A bulk donor with Weyl spin–orbit coupling, in a Zeeman field

In effective atomic units, H = ½p² + 0.2σ·p − 0.2σ_z − 1/r, with Pauli matrices σ. Enclose E, the lowest level with J_z = L_z + σ_z/2 = −1/2, in the 3D continuum.

Bounds are rounded outwards (lower ones down, upper ones up). Gaps and percentages come from the printed numbers.

Without the attraction, H₀ has the lowest band ½p² − √((0.2p_x)² + (0.2p_y)² + (0.2p_z − 0.2)²). At its minimum the spin lies along the field, and the energy is E₀ = −0.2²/2 − 0.2 = −0.22.

Absorbing the coupling into a matrix gauge field costs at most (0.04 + 0.04 + 0.04)/2, so the diamagnetic inequality gives E ≥ −0.5 − 0.06 − 0.2 = −0.76. Giving 0.415p² to the attraction puts its lowest level in this sector, n = 1, at −0.5/0.83. Then the band of H₀ − 0.415p² starts at −0.2²/0.34 − 0.2 = −27/85. Together, E ≥ −0.9201. From above, the trial function e^(−λr) with nℓ, m, spin = 1s, 0, ↓ has ⟨H⟩ = 0.5λ² − λ + 0.2, and λ = 1 gives E ≤ −0.3.

To prove E ≥ ε, show that H − ε has no negative eigenvalue. For a share t of the kinetic energy, write H − ε = [t(p² + λ²)/2 − 1/r] + W. The bracket is diagonal in the Sturmians, which are Coulomb functions with the common exponent λ and ⟨1/r⟩ = 1, here times i^ℓ. Its entries are tλn − 1, with n = radial nodes + ℓ + 1, so only the first few are negative. If W ≥ 0, then W ≥ WP(PWP)⁻¹PW for any projector P (Aronszajn), and with P on a few Sturmians that leaves a finite matrix. For one function φ, with w = ⟨s, Wφ⟩ on each Sturmian s, the determinant changes sign, so that one negative eigenvalue is lifted, if ⟨φ, Wφ⟩ + Σw²/(tλn − 1) < 0. Sturmians left out of a table have w = 0.

Take t = 0.7, λ = 0.9 and ε = −0.57. Then the band of H₀ − 0.35p² starts at −0.2²/0.6 − 0.2 = −4/15. That is at least ε + tλ²/2 = −0.2865, so W ≥ 0. For the single Sturmian φ with nℓ, m, spin = 1s, 0, ↓,
  Wφ = [0.27/r + 0.165 + 0.2σ·p − 0.2σ_z]φ.
The table has each operator's element between s and φ at λ = 1. By scaling, w is their sum with the weights 0.165/0.9 ≈ 0.18333, 0.2 and −0.2/0.9 ≈ −0.22222, plus 0.27 for s = φ.
s (nℓ, m, spin) | overlap | σ·p | σ_z | w | tλn − 1 | w²/(tλn − 1)
1s, 0, ↓ | 1 | 0 | −1 | 0.6756 | −0.37 | −1.234
2s, 0, ↓ | −√2/2 | 0 | √2/2 | −0.2868 | 0.26 | 0.3164
2p, 0, ↓ | 0 | −√2/2 | 0 | −0.1414 | 0.26 | 0.07690
2p, −1, ↑ | 0 | 1 | 0 | 0.2000 | 0.26 | 0.1538
The last column and ⟨φ, Wφ⟩ = 0.6756 add up to −0.011 < 0. That lifts the bracket's only negative entry, so E ≥ −0.57.

Now P takes all Sturmians with n ≤ N. The upper bound is Rayleigh–Ritz's in the same shells, with its own λ, and both are checked in interval arithmetic.
N | functions | λ | t | lower | upper | gap/binding | seconds, given λ
1 | 1 | 0.9 | 0.7 | −0.57 | −0.30 | 1.3 | 0.009
2 | 4 | 0.85 | 0.54 | −0.444 | −0.4233 | 0.098 | 0.009
3 | 9 | 0.85 | 0.52 | −0.43087 | −0.42968 | 0.0057 | 0.009
5 | 25 | 0.85 | 0.52 | −0.43029818 | −0.4302958 | 1.1e-5 | 0.01
7 | 49 | 0.85 | 0.52 | −0.4302973636 | −0.4302973595 | 1.9e-8 | 0.01
The binding energy obeys 0.2102973595 ≤ E₀ − E ≤ 0.2102973636, and relative gaps use its lower end. The earlier lower bounds fall short of the best upper one by 157% (diamagnetic inequality), 233% (shared kinetic energy) and 66% (one-function projection).

Perturbation theory from −1/2 adds 0.2 at first order, and −0.06 (ℓ = 1) at second order. Its total, −0.3600, is above the best upper bound by 33% of the binding energy.

Keeping only the lowest angular momenta, at N = 5 and the same λ, with t searched afresh:
max ℓ | its weight in ψ at N = 7 (uncertified) | lower | upper
0 | 0.5047 | −0.520 | −0.29
1 | 0.4722 | −0.4386 | −0.4250
2 | 0.0225 | −0.43045 | −0.43015
3 | 5.1e-4 | −0.4303000 | −0.4302938

The best Ritz function's moments (uncertified), with the first trial's in brackets, are ⟨1/r⟩ ≈ 0.725 (1.00), ⟨r⟩ ≈ 2.31 (1.50), ⟨σ·p⟩ ≈ −0.734 (0) and ⟨σ_z⟩ ≈ −0.0279 (−1.00).

Other levels, bounded the same way:
sector | level | lower | upper | level − E ≥ | ≤
J_z = 1/2 | 1 | −0.74192 | −0.74191 | −0.31163 | −0.31161
J_z = 3/2 | 1 | −0.35928 | −0.35927 | 0.07101 | 0.07103
J_z = −3/2 | 1 | −0.28657 | −0.28656 | 0.14372 | 0.14374

Varying the Zeeman field:
Zeeman field | E₀ | binding at least | at most
0 | −0.02 | 0.53605 | 0.53606
0.1 | −0.12 | 0.35467 | 0.35468
0.2 | −0.22 | 0.21029 | 0.21030
0.4 | −0.42 | 0.14158 | 0.14159
0.8 | −0.82 | 0.13107 | 0.13108